The low levels of Li₂H₆¹¹⁺ as a piece of the simple cubic lattice

Nuclei 1–8, of charges 3, 1, 1, 1, 1, 1, 3, 1, are fixed at (0,0,0), (0,1,0), (1,1,0), (1,1,1), (1,2,0), (1,2,1), (2,0,1) and (2,1,1), in units of 0.6. An electron in ℝ³, at distances r₁, …, r₈ from them, has H = −½Δ − 3/r₁ − 1/r₂ − … − 1/r₆ − 3/r₇ − 1/r₈ in atomic units. Which levels lie below −6.845, and in what order?

Bounds are rounded outwards (lower ones down, upper ones up). Gaps come from the printed bounds.

The point group C₂ makes the sites within {1,7}, {2,8}, {3,4} and {5,6} equivalent. Its 2 symmetry sectors are named here by a function that belongs to each, about the centroid, (s) being the invariant one. The second level of (s) is called 2(s). One s orbital on each of the 8 sites spans 4×(s) and 4×(x), and the 24 p orbitals span 12×(s) and 12×(x).

The table gives the distances Rᵢⱼ and, from their unrounded values, the potential of the other charges Zⱼ and ⟨H⟩ (rounded up) in each nucleus's own 1s orbital.
site | to 1 | to 2 | to 3 | to 4 | to 5 | to 6 | to 7 | to 8 | Σ Zⱼ/Rᵢⱼ | 1s energy
1 | 0 | 0.6 | 0.849 | 1.04 | 1.34 | 1.47 | 1.34 | 1.47 | 8.15 | −12.4
2 | 0.6 | 0 | 0.6 | 0.849 | 0.849 | 1.04 | 1.47 | 1.34 | 12.8 | −8.63
3 | 0.849 | 0.6 | 0 | 0.6 | 0.6 | 0.849 | 1.04 | 0.849 | 13.8 | −9.13
5 | 1.34 | 0.849 | 0.6 | 0.849 | 0 | 0.6 | 1.47 | 1.04 | 10.9 | −8.15

By Birman–Schwinger, the levels below −(3.7)²/2 are as many as the eigenvalues above 3.7 of Σ ZᵢPᵢₙ/n, where Zᵢ is site i's charge and Pᵢₙ projects on its shell n of Sturmians (hydrogen orbitals with exponent 3.7) in the inner product of −½Δ + 6.845. Past shell N, replacing 1/n by 0 can only lower that count, and by 1/(N+1) only raise it. The larger count is finite once 12/(N+1) < 3.7, from N = 3 on. Interval arithmetic gives these numbers of levels in each sector, and of states in all:
N | (s) | (x) | states | time
2 | ≥1 | ≥0 | ≥1 | 10 ms
3 | 2–7 | 1–5 | 3–12 | 30 ms
4 | 2–5 | 2–3 | 4–8 | 50 ms
6 | 4 | 3 | 7 | 0.2 s
So exactly 7 states, not counting spin, lie below −6.845.

Moving the exponent from 3.7 until a count changes encloses each level E.
level | N=4 (0.5 s) | N=6 (1.0 s) | N=8 (3.9 s) | functions | last gap/(−E)
1(s) | [−14.5, −13.4] | [−14.20, −13.94] | [−14.14, −14.03] | 816 | 0.8%
2(s) | [−11.5, −9.5] | [−11.05, −10.63] | [−10.96, −10.78] | 816 | 2%
3(s) | [−8.53, −6.45] | [−8.16, −7.82] | [−8.10, −7.99] | 816 | 1%
4(s) | [−7.59, −5.73] | [−7.31, −7.09] | [−7.28, −7.23] | 816 | 0.7%
1(x) | [−13.3, −10.6] | [−12.65, −12.03] | [−12.52, −12.24] | 816 | 2%
2(x) | [−9.11, −8.35] | [−8.964, −8.872] | [−8.949, −8.922] | 816 | 0.3%
3(x) | [−8.62, −5.96] | [−8.15, −7.66] | [−8.06, −7.87] | 816 | 2%
Of 12 pairs of levels in different sectors, these columns order 8, 11 and 11. N = 8 proves 1(s) < 1(x) < 2(s) < 2(x) < (3(s), 3(x), overlapping) < 4(s).

The counts are also what Lehmann's method needs. If (H−λ)(H+6.845) is negative on the span of m independent trial functions of a sector, the top m of its counted levels lie above λ. With Ritz's upper bounds, even-tempered s, p, d and f Gaussians of that symmetry give
1(s) in [−14.096801, −14.096756], 2(s) in [−10.890559, −10.890481], 3(s) in [−8.06012, −8.05991] and 4(s) in [−7.26785, −7.26724] (608 functions, 90 s);
1(x) in [−12.409233, −12.409166], 2(x) in [−8.94000, −8.93985] and 3(x) in [−7.98967, −7.98951] (608 functions, 68 s).
Taking the better of each pair of bounds, 1(s) < 1(x) < 2(s) < 2(x) < 3(s) < 3(x) < 4(s).

The first excitation, to 1(x), costs between 1.68 and 1.69.

With all lengths times 2, N = 8 gives 1(s) in [−9.14, −8.24], 1(x) in [−9.10, −8.09], 2(s) in [−7.40, −7.15], 2(x) in [−6.28, −6.02], 3(s) in [−5.88, −5.73], 3(x) in [−5.757, −5.658] and 4(s) in [−5.47, −5.27]. These enclosures don't show that any pair changes order.